A local energy with a node for a well with exponential walls

(a) A particle on the line has H = −d²/dx² + V with V = 9e^(−2x) + (1/2)e^(2x) (ħ²/2m = 1). E₀ < E₁ < … are its levels. Bound the excited level E₁.
(b) As in (a), with V = 9e^(−2x) + 2e^(2x).

Bounds are rounded outwards (lower ones down, upper ones up). Gaps and percentages come from the rounded numbers as printed.

(a) Put y = e^(−x) > 0, so that y′ = −y and V = 9y² + 1/(2y²).

Let ξ = P exp(−∫W dx) have one node. States that vanish at ξ's node form a subspace of codimension one, on which Barta's argument works on each side, so E₁ ≥ inf U with U = Hξ/ξ = V + W′ − W² + (2WP′ − P″)/P. W is chosen to cancel the pole, and primes mean d/dx.

Take P = y − 1/2 and W = 1/(2y) − 3y. Then
  2WP′ − P″ = 6y² − y − 1 = (6y + 2)(y − 1/2)
  V + W′ − W² = 3y + 3 + 1/(2y) + 1/(4y²)
  U = 9y + 5 + 1/(2y) + 1/(4y²)
  y²(U − 56/5) = 9y³ − 31y²/5 + y/2 + 1/4 = 9y(y − 2/5)² + (y − 1/2)² + 3y/50 ≥ 0
so E₁ ≥ 56/5 = 11.2.

Take P = y − 1/2 and W = −3y − 1/3 + 2/(3y). Then
  2WP′ − P″ = 6y² − y/3 − 4/3 = (6y + 8/3)(y − 1/2)
  V + W′ − W² = y + 35/9 + 10/(9y) + 1/(18y²)
  U = 7y + 59/9 + 10/(9y) + 1/(18y²)
  y²(U − 37/3) = 7y³ − 52y²/9 + 10y/9 + 1/18 = 7y(y − 5/12)² + (1/18)(y − 1)² + y/144 ≥ 0
so E₁ ≥ 37/3 > 12.33.

Upper bound. The eigenvalues of H on any two-dimensional subspace, its Ritz values, lie above E₀ and E₁ in turn. Take φ = y⁴ e^(−8y) and the orthogonal χ = (y − 1/2)φ. Matrix elements are taken as (g, Hh) = ∫(g′h′ + Vgh). Averaging over the normalized φ², ⟨yⁿ⁺¹⟩/⟨yⁿ⟩ = (n + 8)/16, so ⟨1/y²⟩ = 128/21, ⟨1/y⟩ = 16/7, ⟨y⟩ = 1/2, ⟨y²⟩ = 9/32, ⟨y³⟩ = 45/256 and ⟨y⁴⟩ = 495/4096. Then
  (φ, Hφ) = ⟨73y² − 64y + 16 + 1/(2y²)⟩ = 657/32 − 32 + 16 + 64/21 = 5093/672
  (φ, Hχ) = ⟨73y³ − 217y²/2 + 52y − 8 + 1/(2y) − 1/(4y²)⟩ = 3285/256 − 1953/64 + 26 − 8 + 8/7 − 32/21 = −347/5376
  (χ, Hχ) = ⟨73y⁴ − 153y³ + 461y²/4 − 36y + 9/2 − 1/(2y) + 1/(8y²)⟩ = 36135/4096 − 6885/256 + 4149/128 − 18 + 9/2 − 8/7 + 16/21 = 39619/86016
  ‖χ‖² = ⟨y² − y + 1/4⟩ = 9/32 − 1/2 + 1/4 = 1/32
The Ritz values solve (E − 5093/672)(E − 39619/2688) = 120409/903168, so E₀ ≤ 19997/1792 − √((19247/5376)² + 120409/903168) < 7.57 and E₁ ≤ 19997/1792 + √((19247/5376)² + 120409/903168) < 14.76.

So 12.33 ≤ E₁ ≤ 14.76, a gap of 36% of the spacing E₁ − E₀ (6.70). Numerically (uncertified) E₁ ≈ 14.092. On the same scale the lower bounds 11.20 and 12.33 miss it by 43% and 26%, and the upper by 10%.

(b) Put y = e^(−x) > 0, so that y′ = −y and V = 9y² + 2/y².

Take P = y − 3/4 and W = 21/(16y) − 3y. Then
  2WP′ − P″ = 6y² − y − 21/8 = (6y + 7/2)(y − 3/4)
  V + W′ − W² = 3y + 63/8 + 21/(16y) + 71/(256y²)
  U = 9y + 91/8 + 21/(16y) + 71/(256y²)
  y²(U − 39/2) = 9y³ − 65y²/8 + 21y/16 + 71/256 = (y − 1/2)²(9y + 47/56) + (1/28)(y − 11/8)² ≥ 0
so E₁ ≥ 39/2 = 19.5.

Take P = y − 7/10 and W = −3y − 2/5 + 7/(5y). Then
  2WP′ − P″ = 6y² − y/5 − 14/5 = (6y + 4)(y − 7/10)
  V + W′ − W² = 3y/5 + 206/25 + 63/(25y) + 1/(25y²)
  U = 33y/5 + 306/25 + 63/(25y) + 1/(25y²)
  y²(U − 409/20) = 33y³/5 − 821y²/100 + 63y/25 + 1/25 = (33/5)y(y − 5/8)² + (1/25)(y − 1)² + 7y/320 ≥ 0
so E₁ ≥ 409/20 = 20.45.

Upper bound. Take φ = y⁵ e^(−7y) and the orthogonal χ = (y − 5/7)φ. Averaging over the normalized φ², ⟨yⁿ⁺¹⟩/⟨yⁿ⟩ = (n + 10)/14, so ⟨1/y²⟩ = 49/18, ⟨1/y⟩ = 14/9, ⟨y⟩ = 5/7, ⟨y²⟩ = 55/98, ⟨y³⟩ = 165/343 and ⟨y⁴⟩ = 2145/4802. Then
  (φ, Hφ) = ⟨58y² − 70y + 25 + 2/y²⟩ = 1595/49 − 50 + 25 + 49/9 = 5731/441
  (φ, Hχ) = ⟨58y³ − 829y²/7 + 80y − 125/7 + 2/y − 10/(7y²)⟩ = 9570/343 − 45595/686 + 400/7 − 125/7 + 28/9 − 35/9 = −347/6174
  (χ, Hχ) = ⟨58y⁴ − 1168y³/7 + 8604y²/49 − 550y/7 + 723/49 − 20/(7y) + 50/(49y²)⟩ = 62205/2401 − 192720/2401 + 236610/2401 − 2750/49 + 723/49 − 40/9 + 25/9 = 8311/7203
  ‖χ‖² = ⟨y² − 10y/7 + 25/49⟩ = 55/98 − 50/49 + 25/49 = 5/98
The Ritz values solve (E − 5731/441)(E − 16622/735) = 120409/1944810, so E₀ ≤ 78521/4410 − √((21211/4410)² + 120409/1944810) < 12.99 and E₁ ≤ 78521/4410 + √((21211/4410)² + 120409/1944810) < 22.63.

So 20.45 ≤ E₁ ≤ 22.63, a gap of 24% of the spacing E₁ − E₀ (9.15). Numerically (uncertified) E₁ ≈ 21.987. On the same scale the lower bounds 19.50 and 20.45 miss it by 27% and 17%, and the upper by 7.0%.